Sobolev-type inequalities for a linear potential in three dimensions

(a) A particle in three dimensions has H = −∇² + V with V = 2r (ħ²/2m = 1). E₀ is its lowest energy. Bound E₀ from below by integrals over the classically allowed region.
(b) E₀ is its lowest energy with angular momentum ℓ = 1. The rest is as in (a).
(c) E₀ is its lowest energy with angular momentum ℓ = 3. The rest is as in (a).

Bounds are rounded outwards (lower ones down, upper ones up), and integrals are rounded up. Gaps and percentages come from the rounded numbers as printed.

(a) The ground state has no node, so work among radial states. Here ∇²ψ = ψ″ + 2ψ′/r, with weight r².

On the line, a well −v binds with energy at most κ², where κ^(2p − 1) = Cₚ∫vᵖ, C₁ = 1/2, C₂ = 3/16 and C₃ = 5/36 (Keller's sharp form of Sobolev's inequality). In the variable ln r, H ≥ μ says that the well r²(μ − V) binds with κ ≤ 1/2. V increases, so for μ = V(R) it is enough that Cₚ∫r^(2p − 1)(μ − V)ᵖ dr over (0, R) is at most (1/2)^(2p − 1).

With r = Rs, μ − V = a(1 − s), where a = 2R. Let Iₚ = ∫r^(2p − 1)(μ − V)ᵖ over (0, R).

I₁ = R²(a/6) = R³/3. At R = 1.4 that is at most 0.9147, within the allowed 1, so E₀ ≥ 2·1.4 = 14/5 = 2.8.

I₂ = R⁴(a²/60) = R⁶/15. At R = 1.45 that is at most 0.6197, within the allowed 2/3, so E₀ ≥ 2·1.45 = 29/10 = 2.9.

I₃ = R⁶(a³/504) = R⁹/63. At R = 1.3 that is at most 0.1684, within the allowed 9/40, so E₀ ≥ 2·1.3 = 13/5 = 2.6.

Upper bound. The mean energy of any trial state is at least E₀. The state ψ = e^(−a²r²/2) has ⟨rⁿ⁺²⟩/⟨rⁿ⟩ = (n + 3)/(2a²) and ⟨r⟩ = 2/(√π·a), and kinetic energy 3a²/2. So ⟨H⟩ = 3a²/2 + 4/(√π·a), which has a minimum near a = 0.909, and a = 7/8 gives E₀ ≤ 147/128 + 32/(7√π) < 3.728.

So 2.900 ≤ E₀ ≤ 3.728, a gap of 22% of the zero-point energy. Numerically (uncertified) E₀ ≈ 3.7115. On the same scale the lower bounds 2.800, 2.900 and 2.600 miss it by 25%, 22% and 30%, and the upper by 0.44%.

(b) Writing ψ = rYf(r), with Y a spherical harmonic, makes f a radial function in 5 dimensions, with ∇²f = f″ + 4f′/r and weight r⁴.

In the variable ln r, H ≥ μ says that the well r²(μ − V) binds with κ ≤ 3/2. V increases, so for μ = V(R) it is enough that Cₚ∫r^(2p − 1)(μ − V)ᵖ dr over (0, R) is at most (3/2)^(2p − 1).

With r = Rs, μ − V = a(1 − s), where a = 2R.

I₁ = R²(a/6) = R³/3. At R = 2 that is at most 2.667, within the allowed 3, so E₀ ≥ 2·2 = 4.

I₂ = R⁴(a²/60) = R⁶/15. At R = 2.54 that is at most 17.91, within the allowed 18, so E₀ ≥ 2·2.54 = 127/25 = 5.08.

I₃ = R⁶(a³/504) = R⁹/63. At R = 2.45 that is at most 50.49, within the allowed 2187/40, so E₀ ≥ 2·2.45 = 49/10 = 4.9.

Upper bound. The state f = e^(−a²r²/2) has ⟨rⁿ⁺²⟩/⟨rⁿ⟩ = (n + 5)/(2a²) and ⟨r⟩ = 8/(3√π·a), and kinetic energy 5a²/2. So ⟨H⟩ = 5a²/2 + 16/(3√π·a), which has a minimum near a = 0.844, and a = 5/6 gives E₀ ≤ 125/72 + 32/(5√π) < 5.347.

So 5.080 ≤ E₀ ≤ 5.347, a gap of 5.0% of the height above the bottom of the well. Numerically (uncertified) E₀ ≈ 5.3357. On the same scale the lower bounds 4.000, 5.080 and 4.900 miss it by 25%, 4.8% and 8.2%, and the upper by 0.21%.

(c) Writing ψ = r³Yf(r), with Y a spherical harmonic, makes f a radial function in 9 dimensions, with ∇²f = f″ + 8f′/r and weight r⁸.

In the variable ln r, H ≥ μ says that the well r²(μ − V) binds with κ ≤ 7/2. V increases, so for μ = V(R) it is enough that Cₚ∫r^(2p − 1)(μ − V)ᵖ dr over (0, R) is at most (7/2)^(2p − 1).

With r = Rs, μ − V = a(1 − s), where a = 2R.

I₁ = R²(a/6) = R³/3. At R = 2.7 that is at most 6.561, within the allowed 7, so E₀ ≥ 2·2.7 = 27/5 = 5.4.

I₂ = R⁴(a²/60) = R⁶/15. At R = 3.88 that is at most 227.5, within the allowed 686/3, so E₀ ≥ 2·3.88 = 194/25 = 7.76.

I₃ = R⁶(a³/504) = R⁹/63. At R = 3.95 that is at most 3716, within the allowed 151263/40, so E₀ ≥ 2·3.95 = 79/10 = 7.9.

Upper bound. The state f = e^(−a²r²/2) has ⟨rⁿ⁺²⟩/⟨rⁿ⟩ = (n + 9)/(2a²) and ⟨r⟩ = 128/(35√π·a), and kinetic energy 9a²/2. So ⟨H⟩ = 9a²/2 + 256/(35√π·a), which has a minimum near a = 0.771, and a = 19/25 gives E₀ ≤ 3249/1250 + 1280/(133√π) < 8.0290.

A more flexible state does better. Take f = (1 − r/6)φ with φ = r² e^(−25r/12), so that f′/φ = 25r/72 − 31/12 + 2/r. Averaging over the normalized φ², ⟨rⁿ⁺¹⟩/⟨rⁿ⟩ = 6(n + 13)/25, so ⟨1/r²⟩ = 625/4752, ⟨1/r⟩ = 25/72, ⟨r⟩ = 78/25, ⟨r²⟩ = 6552/625 and ⟨r³⟩ = 117936/3125. Then
  norm = ⟨r²/36 − r/3 + 1⟩ = 182/625 − 26/25 + 1 = 157/625
  kinetic = ⟨625r²/5184 − 775r/432 + 129/16 − 31/(3r) + 4/r²⟩ = 91/72 − 403/72 + 129/16 − 775/216 + 625/1188 = 1057/1584
  potential = ⟨r³/18 − 2r²/3 + 2r⟩ = 6552/3125 − 4368/625 + 156/25 = 4212/3125
and E₀ ≤ (1057/1584 + 4212/3125)/(157/625) < 8.0221.

So 7.9000 ≤ E₀ ≤ 8.0221, a gap of 1.5% of the height above the bottom of the well. Numerically (uncertified) E₀ ≈ 8.01784. On the same scale the lower bounds 5.4000, 7.7600 and 7.9000 miss it by 33%, 3.2% and 1.5%, and the upper bounds 8.0290 and 8.0221 by 0.14% and 0.053%.